Cutting pteridine into fragments: lower bounds in the Hubbard model

The molecule is C₆H₄N₄, with the SMILES c1cnc2ncncc2n1. Its 10 heavy atoms, numbered in that order, have one π orbital each, and the 11 bonds are 1–2–…–10, 1–10 and 4–9. The Hamiltonian is H = −t Σ hᵢⱼ + Σ εᵢnᵢ + U Σ nᵢ↑nᵢ↓, where hᵢⱼ = Σσ (c†ᵢσ cⱼσ + h.c.) hops along a bond. Here t = 1 and U = 4, so energies are in units of t. The site energy εᵢ is −0.5 on nitrogens 3, 5, 7 and 10, and 0 elsewhere.

We bound E₀, the lowest energy of this finite lattice model with 10 π electrons, using interacting pieces of at most six atoms.

Bounds are rounded outwards (lower ones down, upper ones up, after a tiny safety margin that can shift even round values), unless marked “about”. Gaps and percentages come from the printed numbers.

From above, the best determinant found, which breaks spin symmetry with |n↑ − n↓| up to 0.76, gives −7.154 and a Lanczos vector of spin 0 over 63,504 determinants gives E₀ ≤ −8.423, with a hopping energy of −11.0. For a lower bound, put xᵢ = nᵢ − 1 and qᵢ = xᵢ²/2. Since Σxᵢ = 0, the on-site terms equal 4Σqᵢ − 0.5x₃ − 0.5x₅ − 0.5x₇ − 0.5x₁₀ − 2, and any multiple μΣxᵢ can be subtracted. If H is cut into pieces, E₀ is at least the sum of their lowest eigenvalues, each taken over all electron numbers N and spins S (Anderson's bound).

Start with the hexagons. Each term is shared equally among those of the two pieces that contain it. Here μ = −0.6, which leaves a constant of −2.

piece | how many | N, S | energy ≥
−(h₁₂ + h₁,₁₀ + h₂₃ + h₃₄ + h₉,₁₀) − 0.5h₄₉ + 4(q₁ + q₂ + q₃ + q₁₀) + 2(q₄ + q₉) + 0.6(x₁ + x₂) + 0.1(x₃ + x₁₀) + 0.3(x₄ + x₉) | 1 | 6, 0 | −3.702
−(h₄₅ + h₅₆ + h₆₇ + h₇₈ + h₈₉) − 0.5h₄₉ + 2(q₄ + q₉) + 4(q₅ + q₆ + q₇ + q₈) + 0.3(x₄ + x₉) + 0.1(x₅ + x₇) + 0.6(x₆ + x₈) | 1 | 6, 0 | −3.707

So E₀ ≥ −2 − 3.702 − 3.707 = −9.409.

The next table tunes the shares, then adds a free-electron piece that spans the whole graph (its minimum is −Σ|one-electron levels|), and then lets overlapping pieces trade terms Sᵢ·Sⱼ, xᵢxⱼ and longer hops that cancel in the sum. Each entry has its own tuned μ.

pieces | how many | atoms in each | equal | tuned | free piece | trades | gap/hopping energy | seconds
bonds | 11 | 2 | −16.23 | −16.18 | −13.24 | −13.24 | 44% | 2.4
stars (an atom and its neighbours) | 10 | 3–4 | −10.73 | −9.71 | −9.71 | −9.70 | 12% | 4.4
connected triples | 14 | 3 | −11.31 | −10.45 | −10.38 | −10.37 | 18% | 7.3
hexagons | 2 | 6 | −9.41 | −9.41 | −9.39 | −9.34 | 8.3% | 6.9
connected sets of four | 20 | 4 | −11.29 | −9.45 | −9.44 | −9.16 | 6.7% | 27
bonds with all their neighbours | 11 | 4–6 | −10.57 | −9.33 | −9.33 | −9.05 | 5.7% | 29

For the bonds with all their neighbours, the three steps remove 58%, 0% and 13% of the equal shares' gap. The connected sets of four end above the hexagons, although the latter have up to six atoms. Without the free piece, the tuned bonds do worse than simply dropping U, which gives about −15.86.

Here is a whole certificate on the bonds with all their neighbours, with the shares from the column “tuned” rounded. Here μ = −0.1, which leaves a constant of −2. A piece's slack is its mean in the trial state less its bound.

piece | copies | N, S | energy ≥ | slack
−0.25h₁₂ − 0.45h₂₃ − 0.15h₃₄ + 0.35q₁ + 1.65q₂ + 1.4q₃ − 0.1q₄ + 0.05x₁ + 0.1x₂ − 0.1x₃ | 1 | 4, 0 | −0.599 | 0.068
−0.5h₁₂ − 0.3h₁,₁₀ − 0.25h₂₃ + 1.75q₁ + 1.7q₂ + 0.25(q₃ + q₁₀) − 0.05(x₁ + x₂) − 0.1x₃ − 0.15x₁₀ | 1 | 4, 0 | −0.751 | 0.077
−0.25h₁₂ − 0.4h₁,₁₀ − 0.1h₉,₁₀ + 1.65q₁ + 0.35q₂ − 0.1q₉ + 1.35q₁₀ + 0.1x₁ + 0.05x₂ − 0.1x₁₀ | 1 | 3, 1/2 | −0.504 | 0.070
−0.3h₁,₁₀ − 0.25h₄₉ − 0.35h₈₉ − 0.6h₉,₁₀ + 0.25q₁ + 0.3q₈ + 2.25q₉ + 2.1q₁₀ + 0.05(x₈ + x₉) − 0.1x₁₀ | 1 | 5, 1/2 | −0.972 | 0.141
−0.3(h₂₃ + h₄₅) − 0.55h₃₄ − 0.25h₄₉ + 0.3(q₂ + q₅) + 2.05q₃ + 2.1q₄ − 0.05q₉ − 0.15x₃ + 0.05x₄ − 0.05x₅ | 1 | 6, 0 | −0.900 | 0.128
−0.3(h₃₄ + h₅₆) − 0.55h₄₅ − 0.25h₄₉ + 0.3(q₃ + q₆) + 2.1(q₄ + q₅) − 0.05q₉ − 0.05x₃ + 0.05x₄ − 0.15x₅ | 1 | 6, 0 | −0.894 | 0.128
0.05(q₄ + q₉) | 1 | 2, 0 or 2, 1 | −0.001 | 0.015
−0.15h₄₅ − 0.45h₅₆ − 0.25h₆₇ − 0.1q₄ + 1.4q₅ + 1.7q₆ + 0.35q₇ − 0.1x₅ + 0.15x₆ | 1 | 4, 0 | −0.594 | 0.068
−0.25h₄₉ − 0.3(h₇₈ + h₉,₁₀) − 0.5h₈₉ − 0.05q₄ + 0.3(q₇ + q₁₀) + 2(q₈ + q₉) + 0.1x₈ + 0.05x₉ − 0.05x₁₀ | 1 | 6, 0 | −0.869 | 0.125
−0.25(h₅₆ + h₇₈) − 0.5h₆₇ + 0.2q₅ + 1.65(q₆ + q₇) + 0.25q₈ − 0.1(x₅ + x₈) − 0.05x₆ − 0.3x₇ | 1 | 4, 0 | −0.720 | 0.078
−0.25h₆₇ − 0.45h₇₈ − 0.15h₈₉ + 0.35q₆ + 1.7q₇ + 1.45q₈ − 0.1q₉ − 0.1x₇ + 0.05x₈ | 1 | 4, 0 | −0.584 | 0.067

So E₀ ≥ −2 − 0.599 − 0.751 − 0.504 − 0.972 − 0.900 − 0.894 − 0.001 − 0.594 − 0.869 − 0.720 − 0.584 = −9.388. The slacks add up to 0.965, which is this certificate's gap, and 15% of that lies in the piece on {1, 4, 8, 9, 10}. The best entry in the table of all the cuts gives −9.05 ≤ E₀ ≤ −8.423.